The order of the low levels of He₄⁶⁺ (square, R = 0.8 bohr)

Two electrons move in the continuum around fixed nuclei: He(1), He(2), He(3) and He(4) go round a square of side R, where R = 0.8. In atomic units Ĥ = h₁ + h₂ + 1/r₁₂, with h = −∇²/2 − 2/r_He(1) − 2/r_He(2) − 2/r_He(3) − 2/r_He(4). Energies omit the nuclear repulsion, 4·4/0.8 + 2·4/1.1314 ≈ 27.071. The point group is D4h, with He(1) at (0.57, 0, 0), He(2) at (0, 0.57, 0), He(3) at (−0.57, 0, 0) and He(4) at (0, −0.57, 0). Levels are numbered 1¹A₁g, 2¹A₁g, … in each sector. How much of their order can be proved?

Bounds are rounded outwards (lower ones down, upper ones up). Gaps come from the printed numbers.

The states of h below −1.56 are counted by the eigenvalues above 1 of its Birman–Schwinger kernel. Expanding that in 2024 Sturmians, with a bound on the rest, shows that eigenvalue number 30 is at most 0.953, so there are only 29: 5×a₁g + 5×eu + 4×a₂u + 2×b₁g + 2×b₂g + 2×eg + b₂u + b₁u. Gaussian orbitals |i⟩ approximate those, and 2×a₁g + b₁g + b₂g + eg + eu more allow for correlation. Bounds on their residuals prove h ≥ Σ eᵢ|i⟩⟨i| − 1.56(1 − P), where P projects on all 37. These are the main ones used below, with their radius about the centre of charge and their e:

orbital | √⟨r²⟩ | e
1a₁g | 0.651 | −10.034
1eu | 0.860 | −7.028
1a₂u | 1.06 | −5.247
1b₁g | 1.15 | −4.343
2a₁g | 1.5 | −4.222
1b₂g | 1.4 | −3.597
1eg | 1.6 | −3.289
3a₁g | 1.5 | −3.263
2eu | 1.9 | −3.156

Without repulsion a configuration has its bare energy, the sum of its e. A state with an electron outside P is only known to lie above −10.034 − 1.56 = −11.594, a ceiling on every bound from these orbitals. Bazley's projection restores part of the repulsion: by Cauchy–Schwarz, 1/r₁₂ is at least the operator that is (Q r₁₂ Q)⁻¹ on a set Q of configurations and 0 elsewhere, so that replacement lowers every level. Here Q holds all 1369 products, and the true Ĥ in the same space gives upper bounds (46 s). Each gap is relative to the level's distance below the one-electron ion at −10.033.

level | leading configuration (uncertified) | its bare energy | lower | upper | gap
1¹A₁g | (1a₁g)² 99% | −10.034 − 10.034 = −20.068 | −18.699 | −18.618 | 0.94%
1³Eu | 1a₁g 1eu over 99% | −10.034 − 7.028 = −17.062 | −16.113 | −16.092 | 0.35%
1¹Eu | 1a₁g 1eu 98% | −10.034 − 7.028 = −17.062 | −15.679 | −15.565 | 2.1%
1³A₂u | 1a₁g 1a₂u 99% | −10.034 − 5.247 = −15.281 | −14.403 | −14.366 | 0.85%
1¹A₂u | 1a₁g 1a₂u 97% | −10.034 − 5.247 = −15.281 | −14.248 | −14.147 | 2.5%
1¹B₁g | 1a₁g 1b₁g 74% | −10.034 − 4.343 = −14.377 | −13.551 | −13.519 | 0.92%
1³A₁g | 1a₁g 2a₁g 98% | −10.034 − 4.222 = −14.256 | −13.543 | −13.527 | 0.46%
1³B₁g | 1a₁g 1b₁g 98% | −10.034 − 4.343 = −14.377 | −13.507 | −13.456 | 1.5%
2¹A₁g | 1a₁g 2a₁g 96% | −10.034 − 4.222 = −14.256 | −13.440 | −13.387 | 1.6%
1¹B₂g | (1eu)² 70% | −7.028 − 7.028 = −14.056 | −13.147 | −13.127 | 0.65%
1³A₂g | (1eu)² over 99% | −7.028 − 7.028 = −14.056 | −13.102 | −13.073 | 0.95%
3¹A₁g | (1eu)² 83% | −7.028 − 7.028 = −14.056 | −12.899 | −12.813 | 3.1%
1³B₂g | 1a₁g 1b₂g 98% | −10.034 − 3.597 = −13.631 | −12.887 | −12.860 | 0.96%
2¹B₁g | (1eu)² 71% | −7.028 − 7.028 = −14.056 | −12.820 | −12.698 | 4.6%
2¹B₂g | 1a₁g 1b₂g 67% | −10.034 − 3.597 = −13.631 | −12.769 | −12.668 | 3.8%
1³Eg | 1a₁g 1eg 98% | −10.034 − 3.289 = −13.323 | −12.639 | −12.611 | 1.1%
1¹Eg | 1a₁g 1eg 96% | −10.034 − 3.289 = −13.323 | −12.631 | −12.599 | 1.2%
2³A₁g | 1a₁g 3a₁g 97% | −10.034 − 3.263 = −13.297 | −12.611 | −12.581 | 1.2%
2³Eu | 1a₁g 2eu 98% | −10.034 − 3.156 = −13.190 | −12.606 | −12.590 | 0.63%
4¹A₁g | 1a₁g 3a₁g 81% | −10.034 − 3.263 = −13.297 | −12.568 | −12.510 | 2.3%
2¹Eu | 1a₁g 2eu 96% | −10.034 − 3.156 = −13.190 | −12.567 | −12.531 | 1.4%

The same calculation puts every other level at −12.221 or above, so exactly 9·1 + 3·2 + 6·3 + 3·6 = 51 states lie lower, counting each level's spin and spatial degeneracy. The proved order is 1¹A₁g < 1³Eu < 1¹Eu < 1³A₂u < 1¹A₂u < {1¹B₁g, 1³A₁g} < 1³B₁g < 2¹A₁g < 1¹B₂g < 1³A₂g < {3¹A₁g, 1³B₂g, 2¹B₁g, 2¹B₂g} < {1³Eg, 1¹Eg, 2³A₁g, 2³Eu} < {4¹A₁g, 2¹Eu}, with chains of overlapping enclosures in braces. Within braces, 3¹A₁g lies below 2¹B₂g; 1³B₂g lies below 2¹B₁g and 2¹B₂g; 1³Eg lies below 2³Eu. Repulsion puts 1³B₂g below 2¹B₁g, although 1a₁g 1b₂g starts 0.425 above (1eu)².

Separate Temple–Lehmann bounds with correlated Gaussians narrow 1¹A₁g to [−18.62507708, −18.62507047], 1³Eu to [−16.0937873, −16.0936903] and 1¹Eu to [−15.577757, −15.577618].

Where one configuration makes up at least half of both a triplet and a singlet of the same symmetry, the best of these enclosures test Hund's rule. The means are those of the pure configuration in each spin:

configuration | levels | ⟨r₁₂⟩ | ⟨1/r₁₂⟩ | singlet − triplet | lower level
1a₁g 1eu | 1³Eu, 1¹Eu | 1.16, 0.831 | 0.986, 1.58 | [0.5159333, 0.5161693] | triplet
1a₁g 1a₂u | 1³A₂u, 1¹A₂u | 1.24, 1.07 | 0.936, 1.20 | [0.118, 0.256] | triplet
1a₁g 2a₁g | 1³A₁g, 2¹A₁g | 1.54, 1.50 | 0.753, 0.931 | [0.087, 0.156] | triplet
1a₁g 1b₁g | 1³B₁g, 1¹B₁g | 1.24, 1.20 | 0.945, 1.13 | [−0.095, −0.012] | singlet
1a₁g 1b₂g | 1³B₂g, 2¹B₂g | 1.47, 1.45 | 0.801, 0.882 | [0.091, 0.219] | triplet
1a₁g 1eg | 1³Eg, 1¹Eg | 1.58, 1.57 | 0.741, 0.787 | [−0.020, 0.040] | undecided
1a₁g 3a₁g | 2³A₁g, 4¹A₁g | 1.57, 1.56 | 0.743, 0.790 | [0.013, 0.101] | triplet
1a₁g 2eu | 2³Eu, 2¹Eu | 1.92, 1.91 | 0.619, 0.692 | [0.023, 0.075] | triplet